Bounds on Li₂He⁶⁺ (equilateral triangle, R = 1.5 bohr) carried over from other molecules

Two electrons move in the continuum around fixed nuclei: Li(1), Li(2) and He form an equilateral triangle of side R, where R = 1.5. In atomic units Ĥ = h₁ + h₂ + 1/r₁₂, with h = −∇²/2 − 3/r_Li(1) − 3/r_Li(2) − 2/r_He. Energies omit the nuclear repulsion, 2·6/1.5 + 9/1.5 = 14. The point group is C2v, with Li(1) at (0, 0.75, −0.32), Li(2) at (0, −0.75, −0.32) and He at (0, 0, 0.97). How well do certified results for other charges and sizes bound the energy E of its lowest singlet and triplet, with no new integral?

Bounds are rounded outwards (lower ones down, upper ones up), with L/κ and its weighted sum rounded down. Percentages come from the printed numbers.

Let another molecule have the certified lower bound L, and fit on some of these centres when enlarged κ times. Scaling gives κT − ΣZ/r + 1/r₁₂ ≥ L/κ with its charges Z, where T is the kinetic energy. Averaging over equivalent placings shares those charges out. From a library of solved molecules of comparable charge and size, a linear program picks some, with weights w that use no more repulsion than Ĥ has (Σw ≤ 1), and leave a share t = 1 − Σwκ ≥ 0 of T. If charges totalling z are still missing, they and tT are bounded like a hydrogenic atom, which costs z²/t for singlets and 5z²/(8t) for triplets. Then E is at least Σ wL/κ less that cost. Each row names a molecule, its charges and the centres that it is put on, and κ is the first two centres' distance here over that in the molecule (rounded up if irrational).

singlets of diatomics | L | κ | Z at Li(1) | Z at He | L/κ | w
Be₂⁶⁺ (4, 4) on Li(1), Li(2) | −20.757 | 1.5/1.5 = 1 | 4 | 0 | −20.757 | 0.5
Be₂⁶⁺ (4, 4) on Li(1), He | −20.757 | 1.5/1.5 = 1 | 2 | 4 | −20.757 | 0.5
weighted sum |  | 1 | 3 | 2 | −20.7570 | 1

No charge is missing, so E ≥ −20.7570.

singlets of up to three centres | L | κ | Z at Li(1) | Z at He | L/κ | w
Li₂⁴⁺ (3, 3) on Li(1), Li(2) | −13.512 | 1.5/1.25 = 1.2 | 3 | 0 | −11.260 | 1/6
He₂H³⁺ (2, 2, 1) on Li(1), Li(2), He | −6.062 | 1.5/2.5 = 0.6 | 2 | 1 | −10.104 | 1/12
He₃⁴⁺ (2, 2, 2) on Li(1), Li(2), He | −8.049 | 1.5/2 = 0.75 | 2 | 2 | −10.732 | 1/3
Be₂Li⁹⁺ (4, 4, 3) on Li(1), Li(2), He | −26.987 | 1.5/1.25 = 1.2 | 4 | 3 | −22.490 | 5/12
weighted sum |  | 1 | 3 | 2 | −15.6669 | 1

No charge is missing, so E ≥ −15.6669. From above, the library's best singlet trial function for this shape, that of Be₂Li⁹⁺ (4, 4, 3) on Li(1), Li(2), He, with κ = 1.2, has T ≤ 13.486, 1/r₁₂ ≤ 1.104 and Σ1/r ≥ 4.507 at Li(1)/Li(2) and 1.837 at He, so E ≤ 13.486/1.2² + (1.104 − 6·4.507 − 2·1.837)/1.2 ≤ −15.311.

triplets of diatomics | L | κ | Z at Li(1) | Z at He | L/κ | w
Be₂⁶⁺ (4, 4) on Li(1), Li(2) | −20.686 | 1.5/1.5 = 1 | 4 | 0 | −20.686 | 0.5
Be₂⁶⁺ (4, 4) on Li(1), He | −20.686 | 1.5/1.5 = 1 | 2 | 4 | −20.686 | 0.5
weighted sum |  | 1 | 3 | 2 | −20.6860 | 1

No charge is missing, so E ≥ −20.6860.

triplets of up to three centres | L | κ | Z at Li(1) | Z at He | L/κ | w
Be₂⁶⁺ (4, 4) on Li(1), Li(2) | −22.842 | 1.5/1 = 1.5 | 4 | 0 | −15.228 | 1/6
He₂H³⁺ (2, 2, 1) on Li(1), Li(2), He | −6.008 | 1.5/2.5 = 0.6 | 2 | 1 | −10.014 | 0.25
Li₃⁷⁺ (3, 3, 3) on Li(1), Li(2), He | −16.639 | 1.5/1.5 = 1 | 3 | 3 | −16.639 | 0.5
Be₂Li⁹⁺ (4, 4, 3) on Li(1), Li(2), He | −26.541 | 1.5/1.25 = 1.2 | 4 | 3 | −22.118 | 1/12
weighted sum |  | 1 | 3 | 2 | −15.2042 | 1

No charge is missing, so E ≥ −15.2042. From above, the library's best triplet trial function for this shape, that of Be₂Li⁹⁺ (4, 4, 3) on Li(1), Li(2), He, with κ = 1.2, has T ≤ 15.938, 1/r₁₂ ≤ 0.846 and Σ1/r ≥ 4.771 at Li(1)/Li(2) and 1.717 at He, so E ≤ 15.938/1.2² + (0.846 − 6·4.771 − 2·1.717)/1.2 ≤ −14.943.

Solving this system directly shows the losses. In brackets is each bound's distance from the direct upper bound, relative to the ionization energy (the ion's ground energy, from a separate trial function, less this level's upper bound: −8.239 + 15.418 = 7.179 for ¹A₁, −8.239 + 15.048 = 6.809 for ³B₂):

spin | direct enclosure | direct, without electron repulsion | carried lower bounds | carried upper bound
singlet | [−15.4180986, −15.4180510] | −16.486 (15%) | −20.7570 (74%), −15.6669 (3.5%) | −15.311 (1.5%)
triplet | [−15.0487000, −15.0486888] | −15.762 (10%) | −20.6860 (83%), −15.2042 (2.3%) | −14.943 (1.6%)

The carried bounds alone put the triplet at least 0.1068 above the singlet.